Critical couplings of two, three and many bosons with the attraction r·e^(−r) + r²e^(−4r)

In the 3D continuum (ħ = 1), N bosons have H = Σ pᵢ²/2 − gΣ v(rᵢⱼ), with v = r·e^(−r) + r²e^(−4r). Let g(N) be the infimum of the g at which H takes negative values. Bound g(3), and compare with g(2).

Final and intermediate bounds are rounded outwards (lower ones down, upper ones up), with the terms of ⟨v⟩ rounded down and the closing ranges of g inwards. Gaps come from the printed bounds.

1. Reduction to a pair. Since Σ pᵢ² ≥ Σ (pᵢ − pⱼ)²/N, H is at least 2/N of a sum of two-body Hamiltonians with coupling Ng/2. So g(N) ≥ 2g(2)/N. As v ≥ 0, by Birman and Schwinger 1/g(2) is the largest eigenvalue of the s-wave kernel K = √v(r)·min(r, r′)·√v(r′) on r > 0. No eigenvalue is negative, so the largest lies between tr K²/tr K and √(tr K²) ≤ tr K.

2. The trace. tr K = ∫rv dr = 2 + 3/128 = 259/128, so g(2) ≥ 0.4942 and g(3) ≥ 2·0.4942/3 = 2471/7500 ≥ 0.3294.

3. The trace of the square. tr K² = 2∫vI dr, where I = ∫₀ʳ s²v ds = 771/128 − (6 + 6r + 3r² + r³)e^(−r) − (3/128 + 3r/32 + 3r²/16 + r³/4 + r⁴/4)e^(−4r). Collecting equal exponents, tr K² = 2(771/128 − 39/8 + 771/4096 − 0.1923975 − 297/524288) ≈ 2.28741. So 0.6611 ≤ 1/√(tr K²) ≤ g(2) ≤ tr K/tr K² ≤ 0.8846, and g(3) ≥ 2·0.6611/3 ≥ 0.4407.

4. Three bosons. In exp(−(1/8)(r₁₂ + r₁₃ + r₂₃)), integrating out the third particle gives r₁₂ the density (r²/56 + r³/224 + r⁴/2688)e^(−r/2), so ⟨v⟩ ≥ 0.021164 + 0.014109 + 0.003919 + 0.000232 + 0.000064 + 0.000007 = 0.039495. By parts, the kinetic energy for each pair is (1/8)⟨1/r⟩ = 5/224, and ⟨H⟩ < 0 once g⟨v⟩ exceeds it. So g(3) ≤ (5/224)/0.039495 ≤ 0.5652.

5. Many bosons. With all in e^(−r/3), r₁₂ has the density (r²/54 + r³/81 + 2r⁴/729)e^(−2r/3), so ⟨v⟩ ≥ 0.0144 + 0.02304 + 0.01536 + 0.000200 + 0.000143 + 0.000040 = 0.053183. The relative kinetic energy is (1/18)(N − 1), against gN(N − 1)⟨v⟩/2. So N·g(N) ≤ (1/9)/0.053183 ≤ 2.090, while step 1 gives N·g(N) ≥ 1.3222.

Result: 0.4407 ≤ g(3) ≤ 0.5652. Relative to the lower bound on g(2), 0.6611, the gaps are 35.7% (trace) and 18.8% (trace of the square). For 0.5652 < g < 0.6611, three bind and two don't. For 0.418 < g < 0.4407, five have negative energy and three don't. Numerically g(2) ≈ 0.6714 (uncertified).

Second case. N bosons have H = Σ pᵢ²/2 − gΣ v(rᵢⱼ), with v = r·e^(−r) + 8r²e^(−4r).

1. Reduction to a pair. As in the last case.

2. The trace. tr K = ∫rv dr = 2 + 3/16 = 35/16, so g(2) ≥ 0.4571 and g(3) ≥ 2·0.4571/3 ≥ 0.3047.

3. The trace of the square. tr K² = 2∫vI dr, where I = ∫₀ʳ s²v ds = 99/16 − (6 + 6r + 3r² + r³)e^(−r) − (3/16 + 3r/4 + 3r²/2 + 2r³ + 2r⁴)e^(−4r). Collecting equal exponents, tr K² = 2(99/16 − 39/8 + 99/64 − 1.53918 − 297/8192) ≈ 2.5679. So 0.6240 ≤ 1/√(tr K²) ≤ g(2) ≤ tr K/tr K² ≤ 0.8519, and g(3) ≥ 2·0.6240/3 = 0.416.

4. Three bosons. In exp(−(1/8)(r₁₂ + r₁₃ + r₂₃)), integrating out the third particle gives r₁₂ the density (r²/56 + r³/224 + r⁴/2688)e^(−r/2), so ⟨v⟩ ≥ 0.021164 + 0.014109 + 0.003919 + 0.001858 + 0.000516 + 0.000057 = 0.041623. By parts, the kinetic energy for each pair is (1/8)⟨1/r⟩ = 5/224, and ⟨H⟩ < 0 once g⟨v⟩ exceeds it. So g(3) ≤ (5/224)/0.041623 ≤ 0.5363.

5. Many bosons. With all in e^(−r/3), r₁₂ has the density (r²/54 + r³/81 + 2r⁴/729)e^(−2r/3), so ⟨v⟩ ≥ 0.0144 + 0.02304 + 0.01536 + 0.001606 + 0.001147 + 0.000327 = 0.05588. The relative kinetic energy is (1/18)(N − 1), against gN(N − 1)⟨v⟩/2. So N·g(N) ≤ (1/9)/0.05588 ≤ 1.989, while step 1 gives N·g(N) ≥ 1.248.

Result: 0.416 ≤ g(3) ≤ 0.5363. Relative to the lower bound on g(2), 0.6240, the gaps are 37.1% (trace) and 19.3% (trace of the square). For 0.5363 < g < 0.6240, three bind and two don't. For 0.3978 < g < 0.416, five have negative energy and three don't. Numerically g(2) ≈ 0.6354 (uncertified).

Third case. N bosons have H = Σ pᵢ²/2 − gΣ v(rᵢⱼ), with v = r·e^(−r) + 48r²e^(−4r).

1. Reduction to a pair. As in the last case.

2. The trace. tr K = ∫rv dr = 2 + 9/8 = 25/8, so g(2) ≥ 0.32 and g(3) ≥ 2·0.32/3 = 16/75 ≥ 0.2133.

3. The trace of the square. tr K² = 2∫vI dr, where I = ∫₀ʳ s²v ds = 57/8 − (6 + 6r + 3r² + r³)e^(−r) − (9/8 + 9r/2 + 9r² + 12r³ + 12r⁴)e^(−4r). Collecting equal exponents, tr K² = 2(57/8 − 39/8 + 171/16 − 9.23508 − 2673/2048) ≈ 4.7945. So 0.4566 ≤ 1/√(tr K²) ≤ g(2) ≤ tr K/tr K² ≤ 0.6518, and g(3) ≥ 2·0.4566/3 = 0.3044.

4. Three bosons. In exp(−(1/6)(r₁₂ + r₁₃ + r₂₃)), integrating out the third particle gives r₁₂ the density (8r²/189 + 8r³/567 + 8r⁴/5103)e^(−2r/3), so ⟨v⟩ ≥ 0.032914 + 0.026331 + 0.008777 + 0.022031 + 0.007868 + 0.001124 = 0.099045. By parts, the kinetic energy for each pair is (1/6)⟨1/r⟩ = 5/126, and ⟨H⟩ < 0 once g⟨v⟩ exceeds it. So g(3) ≤ (5/126)/0.099045 ≤ 0.4007.

5. Many bosons. With all in e^(−r/2), r₁₂ has the density (r²/16 + r³/16 + r⁴/48)e^(−r), so ⟨v⟩ ≥ 0.02343 + 0.04687 + 0.03906 + 0.02304 + 0.02304 + 0.00921 = 0.16465. The relative kinetic energy is (1/8)(N − 1), against gN(N − 1)⟨v⟩/2. So N·g(N) ≤ (1/4)/0.16465 ≤ 1.519, while step 1 gives N·g(N) ≥ 0.9132.

Result: 0.3044 ≤ g(3) ≤ 0.4007. Relative to the lower bound on g(2), 0.4566, the gaps are 41.0% (trace) and 21.1% (trace of the square). For 0.4007 < g < 0.4566, three bind and two don't. For 0.3038 < g < 0.3044, five have negative energy and three don't. Numerically g(2) ≈ 0.4690 (uncertified).